The order of 2 forms of CBN, by two-sided energy bounds

A. BCN is linear, in the order B–C–N along z. It has B–C = 1.57 Å and C–N = 1.16 Å. Its state is the lowest ¹A₁ in C₂v, from 5σ² 6σ² 1π⁴ 7σ².
B. BNC is linear, in the order B–N–C along z. It has B–N = 1.42 Å and N–C = 1.19 Å. Its state is the lowest ¹A₁ in C₂v, from 5σ² 1π⁴ 6σ² 7σ².

At each geometry Ĥ is the Coulomb Hamiltonian of 10 electrons (8 more are frozen) in 10 orbitals: the highest occupied orbitals of restricted Hartree–Fock in cc-pVTZ, and the virtual combinations that complete the STO-3G space by largest overlap, less the highest. Its rounded integrals define a finite-basis problem, not the continuum one. Bound the energy differences, in mEh, from k Lanczos steps on each Hartree–Fock (HF) determinant. Bounds are rounded outwards. Widths are taken from the printed bounds; other table entries, intermediate steps and diagnostics use unrounded values.

As exceptions, Ritz differences, bounds on differences and percentages based on them come from bounds that are already rounded. The percentage after “at least” is rounded down.

Count each spectrum from its own HF energy (−116.909 Eh for A), so that the first Lanczos element is a₁ = 0. Later diagonal elements are a_k, and off-diagonal ones b_k. β is the second level rounded down, proved by an untimed Cholesky factorization of the whole matrix with its lowest state lifted. Percentages are the largest uncertified weights of excitations.
form | HF energy | states | second level | β | largest part of b₁² | b₁ | a₂ | b₂
A | 0 | 4984 | 68% 1π → 2π | 172 | 31% 1π² → 3π² | 400.45 | 1362.54 | 660.21
B | −30.69873 | 4984 | 78% 1π → 2π | 206 | 29% 1π² → 3π² | 354.41 | 1428.77 | 772.94

The lowest Ritz value U is an upper bound, and Temple's U − σ²/(β − U) a lower one. Lehmann's, the best from the same moments, is the lowest level after adding the diagonal element that makes β an eigenvalue. Take k = 2. For B, U = 1428.77/2 − √(1428.77²/4 + 354.41²) ≈ −83.08, with the residual σ = 772.94×83.08/√(354.41² + 83.08²) = 176.41, so Temple gives −83.08 − 176.41²/289.08 ≈ −190.8. Lehmann's extra element is 206 + 772.94²/(1428.77 − 206 + 354.41²/206) = 532.0, which gives −168.7. For A, U = 1362.54/2 − √(1362.54²/4 + 400.45²) ≈ −108.98, with the residual σ = 660.21×108.98/√(400.45² + 108.98²) = 173.37, so Temple gives −108.98 − 173.37²/280.98 ≈ −216.0. Lehmann's extra element is 172 + 660.21²/(1362.54 − 172 + 400.45²/172) = 377.3, which gives −199.1.

To enclose the difference between A and B (uncertified, 4.268), start from that of the HF energies, add a bound on the first one's correlation energy, and subtract the opposite bound on the second's. The correlation energies shown use Lehmann's bound:
k | ms | correlation, B | correlation, A | Ritz difference (no bound) | Temple | Lehmann | width/difference
1 | 50 | [−609.8, 0] | [−932.4, 0] | 30.7 | [−901.8, 640.5] | [−901.8, 640.5] | 360
2 | 99 | [−168.7, −83.0] | [−199.1, −108.9] | 4.8 | [−102.4, 112.6] | [−85.5, 90.5] | 41
3 | 150 | [−122.9, −98.1] | [−148.3, −124.2] | 4.60 | [−31.5, 43.5] | [−19.6, 29.4] | 11
4 | 200 | [−113.2, −102.8] | [−138.6, −129.1] | 4.40 | [−14.6, 25.7] | [−5.2, 14.8] | 4.7
6 | 290 | [−107.8, −105.7] | [−134.1, −132.1] | 4.30 | [−0.8, 8.8] | [2.2, 6.4] | 0.98
8 | 390 | [−106.68, −106.36] | [−133.17, −132.73] | 4.33 | [3.07, 5.01] | [3.88, 4.65] | 0.18
10 | 480 | [−106.522, −106.457] | [−132.98, −132.86] | 4.30 | [4.005, 4.441] | [4.175, 4.361] | 0.044
12 | 580 | [−106.490, −106.477] | [−132.925, −132.902] | 4.27 | [4.215, 4.303] | [4.250, 4.287] | 0.0087
16 | 800 | [−106.482, −106.481] | [−132.913, −132.911] | 4.27 | [4.265, 4.271] | [4.266, 4.270] | 0.00094

Against the uncertified −106.48 and −132.91, the printed upper bounds at k = 4 are off by 3.68 and 3.81, which cancel to 0.13 in their difference. In the enclosure they add, along with Lehmann's 6.72 and 5.69, to 19.9 before its own rounding. The first row to prove that A lies above B is k = 6. Correlation within this space lowers the difference by at least 86%.

form | largest weights (uncertified) | correlation, k = 16 | above B | kJ/mol | CCSD(T), kJ/mol
A | 87% RHF and 2.5% 7σ² → 2π² | [−132.913, −132.911] | [4.266, 4.270] | [11.20, 11.22] | 39.3
B | 89% RHF and 1.8% 7σ² → 2π² | [−106.482, −106.481] | 0 | 0 | 0

No other symmetry of the same spin in this space falls below these bounds. The last column, uncertified, correlates the valence electrons in all of cc-pVTZ. It puts A 251% above the middle of its interval, an effect of the small space that the bounds do not cover.